Bazley's bounds for two anyons with statistics parameter 2/5 in a trap, with dipolar repulsion

Two anyons in a plane gain the phase exp(iπα), α = 2/5, on exchange, and their wavefunction vanishes at contact. They have H = ½(p₁² + p₂² + r₁² + r₂²) + V in oscillator units, with V = 30/r³ at distance r. E is the lowest level with relative angular momentum −2 + α and an unexcited centre of mass.

Bounds are rounded outwards (lower ones down, upper ones up). Gaps and other percentages come from the printed numbers.

Write the state as f(r) times the free r^(8/5) exp(−r²/4). On f, H = 18/5 + K + V, and means ⟨…⟩ have the weight r^(21/5) exp(−r²/2). Here Krᵏ = k rᵏ − k(k + 16/5) rᵏ⁻², so Kr² = −52/5 + 2r². ⟨Krᵏ⟩ = 0 and ⟨r⟩ = μ = √2 Γ(31/10)/Γ(13/5) ≈ 2.173930 give ⟨r⁻³⟩ = (25/231)μ, ⟨r⁻¹⟩ = (5/21)μ, ⟨r²⟩ = 26/5, ⟨r³⟩ = (31/5)μ, ⟨r⁴⟩ = 936/25, ⟨r⁵⟩ = (1271/25)μ and ⟨r⁷⟩ = (64821/125)μ.

K has eigenfunctions f₀ = 1 and f₁ = 1 − (5/26)r², at 0 and 2, and ⟨f₁²⟩ = ⟨1 − (5/13)r² + (25/676)r⁴⟩ = 1 − 2 + 18/13 = 5/13. If P projects on the first n, Schwarz's inequality gives Bazley's V ≥ P(PV⁻¹P)⁻¹P. K plus this smaller operator is an n × n matrix with all other levels untouched, so its levels are lower bounds. V⁻¹ = r³/30 needs
⟨f₀|r³|f₀⟩ = ⟨r³⟩ = (31/5)μ
⟨f₀|r³|f₁⟩ = ⟨r³ − (5/26)r⁵⟩ = (31/5)μ − (1271/130)μ = −(93/26)μ
⟨f₁|r³|f₁⟩ = ⟨r³ − (5/13)r⁵ + (25/676)r⁷⟩ = (31/5)μ − (1271/65)μ + (64821/3380)μ = (3937/676)μ.
Normalized, V⁻¹ ≈ [[0.4493, −0.4179], [−0.4179, 1.097]], which is inverted before rounding.
n = 1 gives the level 30/((31/5)μ) ≈ 2.226, but f₁ stays at 2, so only E − 18/5 ≥ 2.
For n = 2, inverting and adding K gives [[3.4473, 1.3130], [1.3130, 3.4115]], with lowest eigenvalue 3.4294 − √(0.0179² + 1.3130²) ≈ 2.116 < 4, so E − 18/5 ≥ 2.116.

From above, ⟨1/r³ − (5/26)/r⟩ = (25/231)μ − (25/546)μ = (125/2002)μ and ⟨1/r³ − (5/13)/r + (25/676)r⟩ = (25/231)μ − (25/273)μ + (25/676)μ = (8375/156156)μ give the Ritz matrix [[7.058, 6.566], [6.566, 11.094]], with lowest eigenvalue 9.076 − √(2.018² + 6.566²) ≈ 2.207. Here are the bounds on E − 18/5, with gaps relative to V's shift of this level, about 2.14.
n | lower | upper | gap
1 | 2.000 | 7.059 | 236%
2 | 2.116 | 2.208 | 4.3%
4 | 2.1374 | 2.1472 | 0.46%
8 | 2.14195 | 2.14239 | 0.021%
16 | 2.1422510 | 2.1422550 | 0.00019%
32 | 2.14225420 | 2.14225450 | 1.4×10⁻⁵%
The last step divides the gap by 0.00019/(1.4×10⁻⁵) ≈ 14, and 37% of the rest is the lower bound's, measured from the middle of the final enclosure. Inner projections and Rayleigh–Ritz on 16 powers of r, odd ones included (90 ms), give 2.1422543089 ≤ E − 18/5 ≤ 2.1422543124. Altogether 5.7422543089 ≤ E ≤ 5.7422543124.